A lower bound worked in full for trifluoroethylene (C₂HF₃) with C1–F1 at 1.6 Å, (4e, 4o)

The model geometry is planar Cs, with these bond lengths in Å: C1–F1 1.33; C1–C2 1.32; C2–F2 1.32; C2–F3 1.32; C1–H 1.08. Angles: F1–C1–C2 122°, F2–C2–C1 127°, F3–C2–C1 122°, H–C1–C2 123°. Dihedral: F1–C1–C2–F2 0°. From there C1–F1 is set to 1.6 Å, the pieces moving rigidly. H is the Coulomb Hamiltonian of 4 electrons in the 4 natural orbitals of a ¹A′ CASSCF/6-31G solution, with 18 inner orbitals (15 a′, 3 a″) kept full.

Orbitals (Cs labels; main atomic weights):
1 (a′): σ(C1–F1); F1 2p 68%, C1 2p 25%
2 (a″): π(C1–C2); C1 2p 53%, C2 2p 43%
3 (a″): π*(C1–C2); C2 2p 48%, C1 2p 45%
4 (a′): σ*(C1–F1); C1 2p 45%, F1 2p 30%

With E_pq = Σ_σ a†_pσ a_qσ, and leaving out the constant energy of the nuclei and inner orbitals, H = Σ h_pq E_pq + ½ Σ (pq|rs)(E_pq E_rs − δ_qr E_ps). The integrals below, rounded to whole millihartrees (mEh), define this finite model, whose lower bounds say nothing about the continuum. Those not related to them by permutation symmetry are zero.
h₁₁ = −2030, h₂₂ = −1573, h₃₃ = −1270, h₄₄ = −1553, h₁₄ = −15, h₂₃ = 186
(11|11) = 683, (22|22) = 473, (33|33) = 516, (44|44) = 695, (11|22) = 328, (11|33) = 332, (11|44) = 659, (22|33) = 483, (22|44) = 387, (33|44) = 396
(12|12) = 9, (13|13) = 10, (14|14) = 226, (23|23) = 153, (24|24) = 18, (34|34) = 22
(11|14) = −129, (11|23) = −88, (12|13) = −9, (12|24) = 12, (12|34) = −12, (13|24) = −12, (13|34) = 14, (14|22) = 86, (14|23) = −35, (14|33) = 91, (14|44) = −62, (22|23) = −13, (23|33) = 3, (23|44) = −113, (24|34) = −18

Enclose its lowest singlet energy E by a trial state and a certificate short enough to check.

Energy bounds are rounded outwards (lower ones down, upper ones up), and floors on eigenvalues and the certificate's constant are rounded down. Gaps come from the printed energies.

The determinant Φ with occupations |2200⟩ has E₀ = 2h₁₁ + 2h₂₂ + (11|11) + (22|22) + 4(11|22) − 2(12|12) = −4756. These orthogonal functions have its spin:
E₄₁²Φ/2, with coupling to Φ (14|14) = 226, lies −2h₁₁ + 2h₄₄ − (11|11) + (44|44) − 4(11|22) + 4(22|44) + 2(12|12) − 2(24|24) = 1184 above it
E₃₂²Φ/2, with coupling to Φ (23|23) = 153, lies −2h₂₂ + 2h₃₃ − (22|22) + (33|33) − 4(11|22) + 4(11|33) + 2(12|12) − 2(13|13) = 663 above it
E₃₁²E₄₂²Φ/4, with coupling to Φ 0
On Φ and these, H − E₀ has the lower triangle [0; 226, 1184; 153, 0, 663; 0, 153, 226, 1861]. The coefficients 1, −0.18, −0.22, 0.04 give E ≤ −4756 − 81.4324/1.0824 ≤ −4831.23. Full CI, which is numerically exact, gives E ≤ −4833.689, so the correlation energy E₀ − E is 77.689 mEh.

On 4 electrons, H is a sum over pairs of K = (h + h′)/3 + v, where h and h′ act on the pair's two electrons and v is their repulsion. A singlet has on average 3 singlet and 3 triplet pairs. Each costs at least K's lowest eigenvalue for its spin (the D condition). The normalized pair 11 has 2×(−2030)/3 + 683 = −670.3, and 12 has (−2030 − 1573)/3 + 328 ± 9. Here are K's blocks, as rounded lower triangles, each with a floor on its eigenvalues that was proved by exact elimination.
Singlet 11, 14, 22, 23, 33, 44: [−670.3; −189.5, −309.3; 9.0, 17.0, −575.7; −12.7, −24.0, 69.3, −311.7; 10.0, 19.8, 153.0, 91.9, −330.7; 226.0, −94.8, 18.0, −25.5, 22.0, −340.3] ≥ −820.0
Singlet 12, 13, 24, 34: [−864.0; −35.0, −758.0; 93.0, −47.0, −637.0; −47.0, 100.0, −69.0, −523.0] ≥ −899.9
Triplet 12, 13, 24, 34: [−882.0; −17.0, −778.0; −69.0, 23.0, −673.0; 23.0, −72.0, −33.0, −567.0] ≥ −903.7
Triplet 14: at least −761.4
Triplet 23: at least −617.7
So E ≥ −3×899.9 − 3×903.7 = −5410.8, a gap of 743% of the correlation energy.

Holes give the Q condition. The full shell has the Fock elements F₁₁ = −2030 + 683 + 2×328 − 9 + 2×332 − 10 + 2×659 − 226 = 1046, F₂₂ = −1573 + 473 + 2×328 − 9 + 2×483 − 153 + 2×387 − 18 = 1116, F₃₃ = −1270 + 516 + 2×332 − 10 + 2×483 − 153 + 2×396 − 22 = 1483, F₄₄ = −1553 + 695 + 2×659 − 226 + 2×387 − 18 + 2×396 − 22 = 1760, F₁₄ = 122 and F₂₃ = −199, and the energy tr(h + F) = −1021. Its 4 holes have −F for h and the same repulsion, and form 3 singlet and 3 triplet pairs.
Singlet 11, 14, 22, 23, 33, 44: [−14.3; −239.9, −50.3; 9.0, 17.0, −271.0; −12.7, −24.0, 75.4, −230.3; 10.0, 19.8, 153.0, 98.1, −472.7; 226.0, −145.2, 18.0, −25.5, 22.0, −478.3] ≥ −587.7
Singlet 12, 13, 24, 34: [−383.7; −30.7, −501.0; 57.3, −47.0, −553.7; −47.0, 64.3, −64.7, −663.0] ≥ −702.7
Triplet 12, 13, 24, 34: [−401.7; −12.7, −521.0; −33.3, 23.0, −589.7; 23.0, −36.3, −28.7, −707.0] ≥ −719.1
Triplet 14: at least −502.4
Triplet 23: at least −536.4
So E ≥ −1021 − 3×702.7 − 3×719.1 = −5286.4, a gap of 583%.

Subtracting squares first does better. Let γ_pq = ⟨E_pq⟩ and Γ_pq,rs = Σ_στ ⟨a†_pσ a†_qτ a_sτ a_rσ⟩ = Γ_qp,sr = Γ_rs,pq in a real state, so that ⟨H⟩ = Σ h_pq γ_pq + ½ Σ (pr|qs) Γ_pq,rs. ‖B‖² is ⟨B†B⟩ summed over any spin components, P†_pq = a†_p↑a†_q↓ + a†_q↑a†_p↓ (one term if p = q), and σ_pq = a†_p σ a_q with Pauli's matrices.
s₁ = ‖P†₁₁ − 0.83P†₁₄ + 0.19P†₄₄‖² = 2.4139 − 1.6889γ₁₁ − 0.725γ₄₄ + 1.9754γ₁₄ + 0.5Γ₁₁,₁₁ + 0.6889Γ₁₄,₁₄ + 0.6889Γ₁₄,₄₁ + 0.01805Γ₄₄,₄₄ − 1.66Γ₁₁,₁₄ + 0.19Γ₁₁,₄₄ − 0.3154Γ₁₄,₄₄
s₂ = ‖P†₂₂ + 0.21P†₃₃ + 0.09P†₄₄ + 0.04P†₁₁‖² = 1.0538 − 0.0016γ₁₁ − γ₂₂ − 0.0441γ₃₃ − 0.0081γ₄₄ + 0.0008Γ₁₁,₁₁ + 0.5Γ₂₂,₂₂ + 0.02205Γ₃₃,₃₃ + 0.00405Γ₄₄,₄₄ + 0.04Γ₁₁,₂₂ + 0.0084Γ₁₁,₃₃ + 0.0036Γ₁₁,₄₄ + 0.21Γ₂₂,₃₃ + 0.09Γ₂₂,₄₄ + 0.0189Γ₃₃,₄₄
s₃ = ‖σ₁₄ − 0.19σ₄₁ + 0.05σ₃₂‖² = 0.1083γ₁₁ + 0.0075γ₂₂ + 3γ₄₄ − 2.0722Γ₁₄,₁₄ − 1.0361Γ₁₄,₄₁ − 0.005Γ₂₃,₂₃ − 0.0025Γ₂₃,₃₂ + 1.14Γ₁₁,₄₄ − 0.2Γ₁₂,₃₄ − 0.1Γ₁₂,₄₃ + 0.038Γ₁₃,₂₄ + 0.019Γ₁₃,₄₂
s₄ = ‖P†₂₂ + 0.58P†₂₃ + 0.2P†₃₃‖² = 1.7128 − 1.3364γ₂₂ − 0.3764γ₃₃ − 1.392γ₂₃ + 0.5Γ₂₂,₂₂ + 0.3364Γ₂₃,₂₃ + 0.3364Γ₂₃,₃₂ + 0.02Γ₃₃,₃₃ + 1.16Γ₂₂,₂₃ + 0.2Γ₂₂,₃₃ + 0.232Γ₂₃,₃₃
s₅ = ‖E₁₄ − 0.39E₂₃ + 0.23E₄₁ − 0.19E₃₂‖² = 0.0529γ₁₁ + 0.0361γ₂₂ + 0.1521γ₃₃ + γ₄₄ + 1.0529Γ₁₄,₄₁ + 0.1882Γ₂₃,₃₂ + 0.46Γ₁₁,₄₄ − 0.5594Γ₁₂,₄₃ − 0.8674Γ₁₃,₄₂ + 0.1482Γ₂₂,₃₃
s₆ = ‖σ₁₄ − 0.48σ₂₂ − 0.19σ₄₁‖² = 0.1083γ₁₁ + 0.6912γ₂₂ + 3γ₄₄ − 2.0722Γ₁₄,₁₄ − 1.0361Γ₁₄,₄₁ − 0.6912Γ₂₂,₂₂ + 1.14Γ₁₁,₄₄ + 1.5552Γ₁₂,₂₄ + 0.7776Γ₁₂,₄₂
s₇ = ‖E₁₂ − 0.77E₁₃ − 0.51E₄₃‖² = γ₂₂ + 0.853γ₃₃ − 1.54γ₂₃ + Γ₁₂,₂₁ + 0.5929Γ₁₃,₃₁ + 0.2601Γ₃₄,₄₃ − 1.54Γ₁₂,₃₁ − 1.02Γ₁₃,₂₄ + 0.7854Γ₁₃,₃₄
s₈ = ‖E₂₃ + 0.43E₁₄ + 0.15E₃₂ − 0.03E₄₁‖² = 0.0009γ₁₁ + 0.0225γ₂₂ + γ₃₃ + 0.1849γ₄₄ + 0.1858Γ₁₄,₄₁ + 1.0225Γ₂₃,₃₂ − 0.0258Γ₁₁,₄₄ + 0.069Γ₁₂,₄₃ + 0.851Γ₁₃,₄₂ + 0.3Γ₂₂,₃₃

In ⟨H⟩ − 225.7s₁ − 174s₂ − 75.1s₃ − 95.5s₄ − 102s₅ − 12.2s₆ − 10s₇ − 41s₈, these coefficients change:
constant: −2.4139×225.7 − 1.0538×174 − 1.7128×95.5 ≥ −891.76
γ₁₁: −2030 + 1.6889×225.7 + 0.0016×174 − 0.1083×75.1 − 0.0529×102 − 0.1083×12.2 − 0.0009×41 ≈ −1663.42
γ₂₂: −1573 + 174 − 0.0075×75.1 + 1.3364×95.5 − 0.0361×102 − 0.6912×12.2 − 10 − 0.0225×41 ≈ −1294.97
γ₃₃: −1270 + 0.0441×174 + 0.3764×95.5 − 0.1521×102 − 0.853×10 − 41 ≈ −1291.42
γ₄₄: −1553 + 0.725×225.7 + 0.0081×174 − 3×75.1 − 102 − 3×12.2 − 0.1849×41 ≈ −1759.44
γ₁₄: −30 − 1.9754×225.7 ≈ −475.85
γ₂₃: 372 + 1.392×95.5 + 1.54×10 ≈ 520.34
Γ₁₁,₁₁: 341.5 − 0.5×225.7 − 0.0008×174 ≈ 228.51
Γ₁₂,₂₁: 9 − 10 = −1
Γ₁₃,₃₁: 10 − 0.5929×10 ≈ 4.07
Γ₁₄,₁₄: 659 − 0.6889×225.7 + 2.0722×75.1 + 2.0722×12.2 ≈ 684.42
Γ₁₄,₄₁: 226 − 0.6889×225.7 + 1.0361×75.1 − 1.0529×102 + 1.0361×12.2 − 0.1858×41 ≈ 45.95
Γ₂₂,₂₂: 236.5 − 0.5×174 − 0.5×95.5 + 0.6912×12.2 ≈ 110.18
Γ₂₃,₂₃: 483 + 0.005×75.1 − 0.3364×95.5 ≈ 451.25
Γ₂₃,₃₂: 153 + 0.0025×75.1 − 0.3364×95.5 − 0.1882×102 − 1.0225×41 ≈ 59.94
Γ₃₃,₃₃: 258 − 0.02205×174 − 0.02×95.5 ≈ 252.25
Γ₃₄,₄₃: 22 − 0.2601×10 ≈ 19.4
Γ₄₄,₄₄: 347.5 − 0.01805×225.7 − 0.00405×174 ≈ 342.72
Γ₁₁,₁₄: −258 + 1.66×225.7 ≈ 116.66
Γ₁₁,₂₂: 9 − 0.04×174 = 2.04
Γ₁₁,₃₃: 10 − 0.0084×174 ≈ 8.54
Γ₁₁,₄₄: 226 − 0.19×225.7 − 0.0036×174 − 1.14×75.1 − 0.46×102 − 1.14×12.2 + 0.0258×41 ≈ 37.11
Γ₁₂,₂₄: 24 − 1.5552×12.2 ≈ 5.03
Γ₁₂,₃₁: −18 + 1.54×10 = −2.6
Γ₁₂,₃₄: −24 + 0.2×75.1 = −8.98
Γ₁₂,₄₂: 172 − 0.7776×12.2 ≈ 162.51
Γ₁₂,₄₃: −70 + 0.1×75.1 + 0.5594×102 − 0.069×41 ≈ −8.26
Γ₁₃,₂₄: −24 − 0.038×75.1 + 1.02×10 ≈ −16.65
Γ₁₃,₃₄: 28 − 0.7854×10 ≈ 20.15
Γ₁₃,₄₂: −70 − 0.019×75.1 + 0.8674×102 − 0.851×41 ≈ −17.84
Γ₁₄,₄₄: −124 + 0.3154×225.7 ≈ −52.81
Γ₂₂,₂₃: −26 − 1.16×95.5 = −136.78
Γ₂₂,₃₃: 153 − 0.21×174 − 0.2×95.5 − 0.1482×102 − 0.3×41 ≈ 69.94
Γ₂₂,₄₄: 18 − 0.09×174 = 2.34
Γ₂₃,₃₃: 6 − 0.232×95.5 ≈ −16.16
Γ₃₃,₄₄: 22 − 0.0189×174 ≈ 18.71
Sharing each, unrounded, among its equal moments gives new integrals, and a new K.
Singlet 11, 14, 22, 23, 33, 44: [−651.93; −29.67, −410.58; 2.04, 16.97, −642.95; −12.73, −24.00, 25.93, −350.94; 8.54, 19.80, 69.94, 111.22, −356.44; 37.11, −149.50, 2.34, −25.46, 18.71, −487.52] ≥ −660.73
Singlet 12, 13, 24, 34: [−659.13; −2.58, −648.88; 4.46, −17.25, −613.14; −8.62, 21.77, −44.28, −601.56] ≥ −660.72
Triplet 12, 13, 24, 34: [−657.13; 0.02, −657.02; 0.56, 0.59, −649.14; −0.36, −1.62, −8.28, −640.35] ≥ −657.20
Triplet 14: at least −502.49
Triplet 23: at least −470.83
So E ≥ −891.76 − 3×660.73 − 3×657.20 = −4845.55, a gap of 15%, and with the short trial state −4845.55 ≤ E ≤ −4831.23.

What each square buys, with the weights optimized afresh each time:
square | E ≥ with those up to it | E ≥ with all but it
s₁ | −5071 | −5144
s₂ | −4981.7 | −4924.6
s₃ | −4936.6 | −4906.0
s₄ | −4894.3 | −4916.2
s₅ | −4865.0 | −4892.0
s₆ | −4855.4 | −4855.0
s₇ | −4846.9 | −4855.4
s₈ | −4845.3 | −4846.9

A semidefinite program over all squares of aa, a†a† and a†a (DQG) certifies −4836.15 (a gap of 3.2%, in 0.05 s). Adding T1 and T2′, the sums of two squares of cubic operators whose three-electron terms cancel, gives −4833.715 (a gap of 0.033%, in 0.1 s).